Choosing moments to bound the energy of a seven-site cluster with eight bonds in the attractive Hubbard model

The seven sites have one orbital each, and the eight bonds are 1–2–…–7, 1–4 and 2–5. The Hamiltonian is H = −t Σ hᵢⱼ + U Σ nᵢ↑nᵢ↓, where hᵢⱼ = Σσ (c†ᵢσ cⱼσ + h.c.) hops along a bond. Here t = 1 and U = −4, so energies are in units of t.

E₀ is the lowest energy of this finite lattice model with seven electrons. Which of 11 families of constraints raise a lower bound on it most cheaply?

Bounds are rounded outwards (lower ones down, upper ones up), and in the table of candidates, shares between 1.5% and 2% are rounded down. Unless stated otherwise, gaps and percentages come from the printed numbers.

The one-electron levels are ±2.540, ±1.245 and 0 (three times), so seven free electrons leave an open shell, with three in the three orbitals at 0, at a total of −7.57. With the interaction, the best determinant found gives E₀ ≤ −16.179, and a Lanczos vector of spin 1/2 over 1225 determinants gives E₀ ≤ −16.841. Their difference, 0.662, serves as the correlation energy.

A ground state chosen with total Sᶻ = ½ makes the matrix ⟨A†B⟩ positive semidefinite for A, B in any list of operators, and has ⟨A†(Σnᵢ − 7)⟩ = ⟨A†(Sᶻ − ½)⟩ = 0, so the least ⟨H⟩ under these conditions is a lower bound. The first list has 1, cᵢσ, nᵢ, nᵢ↑nᵢ↓, cᵢ↑cᵢ↓, the spins Sᵢ and their adjoints. Operators that lead to an impossible sector are set to annihilate the state. Averaging over particle–hole conjugation and the four permutations of the sites that preserve H leaves 104 unknown moments, and the bound is −19.570, which up to rounding is the free value plus U for three pairs. No state has the optimal moments found. They make site 6 empty, single and double with probabilities p₀ = 0.4999, p₁ = 0.0002 and p₂ = 0.4999, for which Cauchy–Schwarz limits √(⟨h₅₆⟩² + ⟨h₆₇⟩²) to √(8p₁)(√p₀ + √p₂) = 0.06, yet they have √(1.197² + 1.531²) = 1.94.

At site 2 the equations of motion are
  [c₂↑, H] = −c₁↑ − c₃↑ − c₅↑ − 4n₂↓c₂↑,
  [n₂↓c₂↑, H] = −4n₂↓c₂↑ − (n₂↓c₁↑ − S⁻₂c₁↓ + c†₁↓c₂↑c₂↓) − (n₂↓c₃↑ − S⁻₂c₃↓ + c†₃↓c₂↑c₂↓) − (n₂↓c₅↑ − S⁻₂c₅↓ + c†₅↓c₂↑c₂↓).
They suggest some of these 11 candidates, each taken together with adjoints, spin-rotated images and i ↔ j:
- Hubbard operators: nᵢ↓cᵢ↑ on the 7 sites
- bond hops: c†ᵢσ cⱼσ′ on the 8 bonds
- bond pairs: cᵢσ cⱼσ′ on the 8 bonds
- charge-dressed electrons: nᵢcⱼ↑ on the 8 bonds
- pair-dressed holes: c†ⱼ↓cᵢ↑cᵢ↓ on the 8 bonds
- spin-3/2 operators: S⁺ᵢcⱼ↓ on the 8 bonds
- spin-dressed Hubbard operators: Sᶻᵢ(nⱼ↓ − ½)cⱼ↑ + S⁻ᵢ(nⱼ↑ − ½)cⱼ↓ on the 8 bonds
- distant spin dressings: Sᶻᵢcₖ↑ + S⁻ᵢcₖ↓ on the 7 pairs i, k two bonds apart
- distant pair dressings: c†ₖ↓cᵢ↑cᵢ↓ on the 7 pairs i, k two bonds apart
- three-site density matrices: ρ ⪰ 0 on the 12 connected triples
- four-site density matrices: ρ ⪰ 0 on the 12 connected sets of four

Each round tries every candidate left. The table gives the share of the remaining gap that it closes, and in brackets the moments that it adds. Of those that close at least 2% and a third of the round's largest share, the best per added moment is kept. A row ends when its family is kept, and too large means over 3500 moments. We stop after six rounds. Figures for sets whose bounds aren't printed use unrounded values.

candidate | round 1 | round 2 | round 3 | round 4 | round 5 | round 6
Hubbard operators | 60% (34)
bond hops | 42% (118) | 8% (110) | 11% (95) | 3% (89) | 4% (80) | 2% (50)
bond pairs | 0% (56) | 0% (48) | 0% (42) | <0.1% (33) | <0.1% (29) | 0% (17)
charge-dressed electrons | 0% (79) | 34% (97)
pair-dressed holes | 0% (72) | 19% (94) | 45% (122)
spin-3/2 operators | 0% (128) | 1% (146) | 1% (185) | 1.6% (230) | 2% (268) | 7% (172)
spin-dressed Hubbard operators | 3% (97) | 1.7% (106) | 1.8% (169) | 2% (223) | 3% (262) | 5% (157)
distant spin dressings | 0% (75) | 26% (92) | 16% (152) | 6% (199) | 10% (221) | 17% (185)
distant pair dressings | 0% (67) | 29% (89) | 36% (131) | 30% (156)
three-site density matrices | 59% (442) | 66% (417) | 53% (363) | 45% (315) | 42% (297)
four-site density matrices | too large | too large | too large | too large | too large | too large

round | added | moments | largest block | seconds for the kept set | E₀ ≥ | gap/correlation energy
1 | Hubbard operators | 138 | 10 | 0.03 | −17.945 | 167%
2 | charge-dressed electrons | 235 | 18 | 0.05 | −17.569 | 110%
3 | pair-dressed holes | 357 | 26 | 0.09 | −17.240 | 60%
4 | distant pair dressings | 513 | 34 | 0.2 | −17.122 | 42%
5 | three-site density matrices | 810 | 34 | 0.6 | −17.003 | 24%
6 | distant spin dressings | 995 | 42 | 0.8 | −16.976 | 20%

The charge-dressed electrons work together with the Hubbard operators: they raise the bound by under 0.001 in round 1, but by 0.376 in round 2. Once the Hubbard operators are in, the gain from bond hops falls from 1.144 to 0.083. Leaving one family out of the final set multiplies its gap by 4.2 (Hubbard operators), 1.39 (charge-dressed electrons), 1.72 (pair-dressed holes), 1.38 (distant pair dressings), 1.88 (three-site density matrices) and 1.20 (distant spin dressings).

Here are some uncertified moments of the optima found, beside the symmetry-averaged trial state's. Spin correlations are left out where the energy needn't fix them yet.

moment | round 1 | round 2 | round 6 | trial state
⟨n₁↑n₁↓⟩ | 0.416 | 0.403 | 0.414 | 0.416
⟨n₂↑n₂↓⟩ | 0.388 | 0.377 | 0.365 | 0.398
⟨n₅↑n₅↓⟩ | 0.390 | 0.358 | 0.326 | 0.279
⟨n₆↑n₆↓⟩ | 0.348 | 0.356 | 0.354 | 0.332
⟨n₇↑n₇↓⟩ | 0.410 | 0.411 | 0.388 | 0.358
⟨h₁₂⟩ | 0.819 | 0.795 | 0.706 | 0.704
⟨h₂₅⟩ | 0.684 | 0.682 | 0.724 | 0.679
⟨h₅₆⟩ | 1.008 | 1.074 | 1.006 | 1.015
⟨h₆₇⟩ | 1.266 | 1.207 | 1.193 | 1.265
⟨S₁·S₂⟩ | – | – | −0.031 | −0.037
⟨S₂·S₅⟩ | – | – | −0.025 | −0.027
⟨S₅·S₆⟩ | – | – | −0.052 | −0.041
⟨S₆·S₇⟩ | – | – | −0.072 | −0.072

The mean occupations per one-electron orbital, each rounded on its own, are:

level | round 1 | round 2 | round 6 | trial state
−2.540 | 1.962 | 1.942 | 1.887 | 1.875
−1.245 | 1.816 | 1.820 | 1.788 | 1.807
0.000 | 1.000 | 1.000 | 1.000 | 1.000
1.245 | 0.184 | 0.180 | 0.211 | 0.193
2.540 | 0.038 | 0.058 | 0.113 | 0.125

With the multipliers checked in interval arithmetic, the families kept give −16.976 ≤ E₀ ≤ −16.841. For other values of U, here is the bracket with the first list and Hubbard operators, and the share of it that one more family closes. Families that would need 1800 moments or more in the original model are left out.

U | −8 | −2 | 1 | 2 | 4 | 8 | 16
E₀ ≤ | −27.758 | −11.873 | −6.330 | −5.326 | −3.896 | −2.403 | −1.304
E₀ ≥ | −29.271 | −12.567 | −6.627 | −5.820 | −4.566 | −3.044 | −1.739
bond hops | 7% | 5% | 0.1% | 1% | 2% | 2% | 2%
bond pairs | 0% | 0% | 0% | 0% | 0% | <0.1% | 0.4%
charge-dressed electrons | 37% | 31% | 7% | 9% | 12% | 12% | 10%
pair-dressed holes | 22% | 17% | 4% | 4% | 4% | 4% | 3%
spin-3/2 operators | 9% | 1% | 0.3% | 0.2% | 0.3% | 1% | 1%
spin-dressed Hubbard operators | 6% | 1% | 5% | 9% | 16% | 37% | 62%
distant spin dressings | 18% | 34% | 76% | 71% | 61% | 40% | 21%
distant pair dressings | 22% | 34% | 24% | 16% | 8% | 2% | 0.3%
three-site density matrices | 67% | 67% | 59% | 62% | 64% | 67% | 68%